Bounding H² instead of H: eight Pauli strings on three qubits

Each site has a spin ½ with Pauli matrices X, Y, Z, and a string is a product of these. Enclose the lowest eigenvalue E₀ of
  (a) H = −2Z₁ − 4X₁Z₂ − 3X₁X₃ + 2Y₁X₃ + 4Z₁Y₃ − 4Z₂X₃ + 4X₁X₂X₃ − 2Z₁Z₂Y₃
  (b) H = −Z₁ + X₁Z₂ − X₁X₃ + Y₁X₃ + Z₁Y₃ − Z₂X₃ + X₁X₂X₃ − Z₁Z₂Y₃

Bounds are rounded outwards (lower ones down, upper ones up). Percentages come from the rounded numbers as printed.

(a) A sum Σ aP of mutually anticommuting strings squares to Σ a², so it is at least −√(Σ a²). Splitting the terms into such groups,
  −2Z₁ − 3X₁X₃ + 2Y₁X₃ ≥ −√(4 + 9 + 4) = −√17
  −4X₁Z₂ + 4X₁X₂X₃ − 2Z₁Z₂Y₃ ≥ −√(16 + 16 + 4) = −6
  −4Z₂X₃ + 4Z₁Y₃ ≥ −√(16 + 16) = −4√2
and E₀ ≥ −6 − 4√2 − √17 ≥ −15.7800.

In H², only commuting pairs leave cross terms:
  2(−2Z₁)(4Z₁Y₃) = −16Y₃
  2(−2Z₁)(−4Z₂X₃) = 16Z₁Z₂X₃
  2(−2Z₁)(−2Z₁Z₂Y₃) = 8Z₂Y₃
  2(−4X₁Z₂)(−3X₁X₃) = 24Z₂X₃
  2(−4X₁Z₂)(−4Z₂X₃) = 32X₁X₃
  2(−3X₁X₃)(4Z₁Y₃) = −24Y₁Z₃
  2(−3X₁X₃)(−4Z₂X₃) = 24X₁Z₂
  2(−3X₁X₃)(4X₁X₂X₃) = −24X₂
  2(−3X₁X₃)(−2Z₁Z₂Y₃) = 12Y₁Z₂Z₃
  2(2Y₁X₃)(4Z₁Y₃) = −16X₁Z₃
  2(2Y₁X₃)(−4Z₂X₃) = −16Y₁Z₂
  2(2Y₁X₃)(−2Z₁Z₂Y₃) = 8X₁Z₂Z₃
  2(4Z₁Y₃)(4X₁X₂X₃) = 32Y₁X₂Z₃
  2(4Z₁Y₃)(−2Z₁Z₂Y₃) = −16Z₂
So H² = 85 − 16Y₁Z₂ + 32X₁X₃ − 16Y₃ + 16Z₁Z₂X₃ + 8Z₂Y₃ + 24Z₂X₃ − 24Y₁Z₃ + 24X₁Z₂ − 24X₂ + 12Y₁Z₂Z₃ − 16X₁Z₃ + 8X₁Z₂Z₃ + 32Y₁X₂Z₃ − 16Z₂.

Grouping again,
  −24X₂ + 24X₁Z₂ + 12Y₁Z₂Z₃ ≤ √(576 + 576 + 144) = 36
  −16Z₂ + 32Y₁X₂Z₃ ≤ √(256 + 1024) = 16√5
  −16Y₁Z₂ + 32X₁X₃ + 16Z₁Z₂X₃ ≤ √(256 + 1024 + 256) = 16√6
  24Z₂X₃ − 16X₁Z₃ − 24Y₁Z₃ − 16Y₃ ≤ √(576 + 256 + 576 + 256) = 8√26
  8X₁Z₂Z₃ + 8Z₂Y₃ ≤ √(64 + 64) = 8√2
Thus H² ≤ 121 + 8√2 + 16√5 + 16√6 + 8√26 and E₀ ≥ −15.7504.

For an upper bound, take the state (unnormalized, with Z = 1 on ↑):
  (2 − 2i)|↑↑↑⟩ − 3i|↑↑↓⟩ − 6|↑↓↑⟩ + (4 + 4i)|↑↓↓⟩ + (−1 − 3i)|↓↑↑⟩ + (2 − 2i)|↓↑↓⟩ + (4 + 2i)|↓↓↑⟩ + (−4 + i)|↓↓↓⟩ on sites 1, 2 and 3, with ⟨Z₁⟩ = 3/14, ⟨X₁Z₂⟩ = 23/35, ⟨X₁X₃⟩ = 13/14, ⟨Y₁X₃⟩ = −17/70, ⟨Z₁Y₃⟩ = −5/7, ⟨Z₂X₃⟩ = 24/35, ⟨X₁X₂X₃⟩ = −22/35, ⟨Z₁Z₂Y₃⟩ = 11/35
This gives ⟨H⟩ = −2·(3/14) − 4·(23/35) − 3·(13/14) + 2·(−17/70) + 4·(−5/7) − 4·(24/35) + 4·(−22/35) − 2·(11/35) = −211/14 ≤ −15.0714.

Hence −15.7504 ≤ E₀ ≤ −15.0714, a gap of 4.5% of the trial energy's depth below the spectrum's mean (at 0). Numerically (uncertified) E₀ ≈ −15.1523, so the lower bound has 88% of the slack.

(b) Grouping the terms,
  −Z₁ − X₁X₃ + Y₁X₃ ≥ −√(1 + 1 + 1) = −√3
  X₁Z₂ + Z₁Y₃ ≥ −√(1 + 1) = −√2
  X₁X₂X₃ − Z₂X₃ − Z₁Z₂Y₃ ≥ −√(1 + 1 + 1) = −√3
and E₀ ≥ −√2 − 2√3 ≥ −4.8784.

The cross terms are
  2(−Z₁)(Z₁Y₃) = −2Y₃
  2(−Z₁)(−Z₂X₃) = 2Z₁Z₂X₃
  2(−Z₁)(−Z₁Z₂Y₃) = 2Z₂Y₃
  2(X₁Z₂)(−X₁X₃) = −2Z₂X₃
  2(X₁Z₂)(−Z₂X₃) = −2X₁X₃
  2(−X₁X₃)(Z₁Y₃) = −2Y₁Z₃
  2(−X₁X₃)(−Z₂X₃) = 2X₁Z₂
  2(−X₁X₃)(X₁X₂X₃) = −2X₂
  2(−X₁X₃)(−Z₁Z₂Y₃) = 2Y₁Z₂Z₃
  2(Y₁X₃)(Z₁Y₃) = −2X₁Z₃
  2(Y₁X₃)(−Z₂X₃) = −2Y₁Z₂
  2(Y₁X₃)(−Z₁Z₂Y₃) = 2X₁Z₂Z₃
  2(Z₁Y₃)(X₁X₂X₃) = 2Y₁X₂Z₃
  2(Z₁Y₃)(−Z₁Z₂Y₃) = −2Z₂
So H² = 8 − 2Y₁Z₂ − 2X₁X₃ − 2Y₃ + 2Z₁Z₂X₃ + 2Z₂Y₃ − 2Z₂X₃ − 2Y₁Z₃ + 2X₁Z₂ − 2X₂ + 2Y₁Z₂Z₃ − 2X₁Z₃ + 2X₁Z₂Z₃ + 2Y₁X₂Z₃ − 2Z₂. Shifting H cancels X₁X₃, Z₂X₃ and X₁Z₂: (H − 1)² = 9 − 2Y₁Z₂ − 2Y₁X₃ − 2Y₃ + 2Z₁Z₂X₃ + 2Z₂Y₃ + 2Z₁ − 2Y₁Z₃ − 2X₂ + 2Y₁Z₂Z₃ − 2X₁Z₃ + 2X₁Z₂Z₃ + 2Y₁X₂Z₃ − 2Z₂ − 2Z₁Y₃ − 2X₁X₂X₃ + 2Z₁Z₂Y₃.

Grouping again,
  2Z₁ − 2Y₁X₃ − 2X₁X₂X₃ + 2Y₁Z₂Z₃ ≤ √(4 + 4 + 4 + 4) = 4
  −2X₂ − 2Y₁Z₂ + 2Z₁Z₂X₃ + 2Z₁Z₂Y₃ ≤ √(4 + 4 + 4 + 4) = 4
  −2X₁Z₃ + 2Y₁X₂Z₃ − 2Y₃ ≤ √(4 + 4 + 4) = 2√3
  −2Y₁Z₃ + 2X₁Z₂Z₃ + 2Z₂Y₃ ≤ √(4 + 4 + 4) = 2√3
  −2Z₂ − 2Z₁Y₃ ≤ 4 (term by term)
Thus (H − 1)² ≤ 21 + 4√3 and E₀ ≥ −4.2848.

For an upper bound, take the state:
  −i|↑↑↑⟩ − |↑↑↓⟩ + (−2 + 6i)|↑↓↑⟩ + 7|↑↓↓⟩ − 2|↓↑↑⟩ − i|↓↑↓⟩ + (2 − 2i)|↓↓↑⟩ + (3 + 3i)|↓↓↓⟩ on sites 1, 2 and 3, with ⟨Z₁⟩ = 30/61, ⟨X₁Z₂⟩ = −5/61, ⟨X₁X₃⟩ = 29/61, ⟨Y₁X₃⟩ = −38/61, ⟨Z₁Y₃⟩ = −57/61, ⟨Z₂X₃⟩ = 14/61, ⟨X₁X₂X₃⟩ = −25/61, ⟨Z₁Z₂Y₃⟩ = 51/61
This gives ⟨H⟩ = −30/61 − 5/61 − 29/61 − 38/61 − 57/61 − 14/61 − 25/61 − 51/61 = −249/61 ≤ −4.0819.

Hence −4.2848 ≤ E₀ ≤ −4.0819, a gap of 5.0% of the trial energy's depth below the spectrum's mean (at 0). Numerically E₀ ≈ −4.1190, so the lower bound has 82% of the slack.